Is there a complete gap above band 3 of a hexagonal lattice with plane group p31m?

An atom in the infinite continuum has H = −∇² + V with

V = 1.5 [sin(2x − y) − sin(x − 2y) − sin(x + y)] − [cos 2x + cos 2y + cos(2x − 2y)].

The coordinates are the phases bᵢ·r of the cell's reciprocal basis, so ∇² = ∂x² + ∂x∂y + ∂y², with energies in units of ħ²b₁²/2m. Reciprocal vectors G = (h, j) have integer entries, and |G|² = h² + hj + j². Bound Δ = min E₄(k) − max E₃(k), over the whole Brillouin zone of the primitive cell.

Bounds are rounded outwards (lower ones down, upper ones up), and squared distances are rounded up. Percentages and bounds on Δ come from the printed numbers, unless marked “before rounding” or “by slope”.

Term by term V ≥ −(1.5×3 + 1×3) = −7.5, and subdividing the cell proves V ≥ v = −4.82. Treated as separate oscillators (uncertified), the wells give Δ ≈ 1.3.

well at (in units of π) | per primitive cell | V | curvatures κ | quanta √(2κ) | lowest level
(0, 0.81) | 3 | −4.82 | 7.73, 8.51 | 3.93, 4.13 | −0.79
(0, 0) | 1 | −3.00 | 6.00, 6.00 | 3.46, 3.46 | 0.46

Symmetry and time reversal leave 1/12 of the zone, a triangle with corners Γ = (0, 0), M = (1/2, 0) and K = (1/3, 1/3), where |k|² ≤ 1/3. Plane waves up to a cutoff give upper bounds. On the rest H(k) ≥ d(G) = (|G| − |k|max)² − 4.82. If every d exceeds 0, subtracting Σ V|G⟩⟨G|V/(d) over them (Schur) gives a lower matrix, whose levels below 0 are lower bounds at every k. Where a coarse search puts the edges, the two matrices give:

G² up to | waves | least d | E₃ at Γ | E₄ at M
3 | 13 | (√4 − 0.577)² − 4.82 ≈ −2.8 | ≤ −0.59, no lower bound | ≤ 0.28, no lower bound
4 | 19 | (√7 − 0.577)² − 4.82 ≈ −0.5 | ≤ −0.93, no lower bound | ≤ 0.12, no lower bound
13 | 55 | (√16 − 0.577)² − 4.82 ≈ 6.9 | [−1.271, −1.252] | [−0.145, −0.131]
27 | 97 | (√28 − 0.577)² − 4.82 ≈ 17.4 | [−1.26064, −1.26050] | [−0.13822, −0.13789]
49 | 187 | (√52 − 0.577)² − 4.82 ≈ 39.2 | [−1.26059, −1.26058] | [−0.13814, −0.13812]

With 187 waves, the symmetry points and corners show that Δ ≤ −0.13 + 1.27 = 1.14:

k | levels for V = 0 | lower bands, roughly | E₃ | E₄
Γ | 0, 1 (×6) | −1.4, −1.3 | [−1.27, −1.26] | [−0.14, −0.13]
M | 1/4 (×2), 3/4 (×2) | −1.3, −1.3 | [−1.28, −1.27] | [−0.14, −0.13]
K | 1/3 (×3), 4/3 (×3) | −1.3, −1.3 | [−1.30, −1.29] | [−0.14, −0.13]

In between, use that H(k) − |k|² is affine in k. Cut the domain into six cells and freeze the three lowest states of each centre. Their top Ritz value is at least E₃ and convex in k, so the corners prove E₃ ≤ −1.24:

corners | top Ritz value there
Γ, (1/8, 0), (1/12, 1/12) | −1.25, −1.26, −1.25
(1/12, 1/12), (1/4, 0), (1/6, 1/6) | −1.25, −1.25, −1.26
(1/8, 0), (1/4, 0), (1/12, 1/12) | −1.26, −1.26, −1.25
(1/6, 1/6), (1/3, 1/12), K | −1.25, −1.26, −1.26
(1/4, 0), M, (1/6, 1/6) | −1.25, −1.24, −1.25
(1/3, 1/12), M, K | −1.26, −1.25, −1.26

For E₄, cut the domain afresh, and in each cell add to the lower matrix a large multiple of the projector on the centre's three lowest states. That has rank three, so the least eigenvalue μ is still at most E₄. For any point c, μ − |k − c|² is concave in k, so its least value at the corners bounds the whole cell. With rounded entries this gives E₄ ≥ −0.18:

corners | μ there | c | squared distance to c | least difference
Γ, (1/4, 0), (1/6, 1/6) | −0.15, −0.15, −0.15 | (0.08, 0.08) | 0.02, 0.03, 0.03 | −0.18
(1/6, 1/6), (1/3, 1/12), K | −0.15, −0.15, −0.15 | (0.25, 0.25) | 0.03, 0.03, 0.03 | −0.18
(1/4, 0), (1/3, 1/12), (1/6, 1/6) | −0.14, −0.14, −0.14 | (0.25, 0.08) | 0.01, 0.01, 0.01 | −0.15
(1/4, 0), M, (1/3, 1/12) | −0.15, −0.15, −0.14 | (0.38, 0) | 0.02, 0.02, 0.01 | −0.17
(1/3, 1/12), (5/12, 1/6), K | −0.15, −0.14, −0.15 | (0.33, 0.21) | 0.02, 0.01, 0.02 | −0.17
(1/3, 1/12), M, (5/12, 1/6) | −0.14, −0.15, −0.14 | (0.46, 0.04) | 0.02, 0.01, 0.02 | −0.16

Conversely, E₃ ≥ −1.260584 at Γ and E₄ ≤ −0.138129 at M, so Δ ≤ 1.122455. The slack is the distance to that, as a share of its size. Now bisect the worst cell repeatedly, each half keeping its parent's bound if that is better. Here the corner values and distances aren't rounded. For comparison, the last column uses only that √(E + 4.82) has slope at most 1 in k, with at least as many cells.

cells | max E₃ ≤ | min E₄ ≥ | Δ ≥ | slack | time | Δ ≥, by slope
1 + 1 | −1.11 | −0.25 | 0.86 | 23% | 72 ms | −1.68
6 + 6 | −1.247 | −0.165 | 1.082 | 3.6% | 0.5 s | −0.21
24 + 24 | −1.2601 | −0.1446 | 1.1155 | 0.62% | 2.2 s | 0.46
100 + 100 | −1.2605 | −0.1394 | 1.1211 | 0.12% | 9.4 s | 0.80
100 + 400 | −1.260583 | −0.138228 | 1.122355 | 0.0089% | 31 s | 0.97

So 1.122355 ≤ Δ ≤ 1.122455, and the gap is complete. Before rounding, the cutoff's uncertainty in the two levels behind the upper bound makes up under 1% of this interval. Discarding the cells whose bounds rule them out puts the maximum within 0.0015 of Γ, up to symmetry. The oscillator estimate is about 1.2 times the gap.

The same proof at other depths gives:

V scaled by | max E₃ | min E₄ | Δ
0.25 | [0.58, 0.59] | [0.80, 0.81] | [0.21, 0.23]
0.5 | [0.04, 0.05] | [0.56, 0.57] | [0.51, 0.53]
0.75 | [−0.58, −0.57] | [0.22, 0.24] | [0.79, 0.82]
1 | [−1.260584, −1.260583] | [−0.138228, −0.138129] | [1.122355, 1.122455]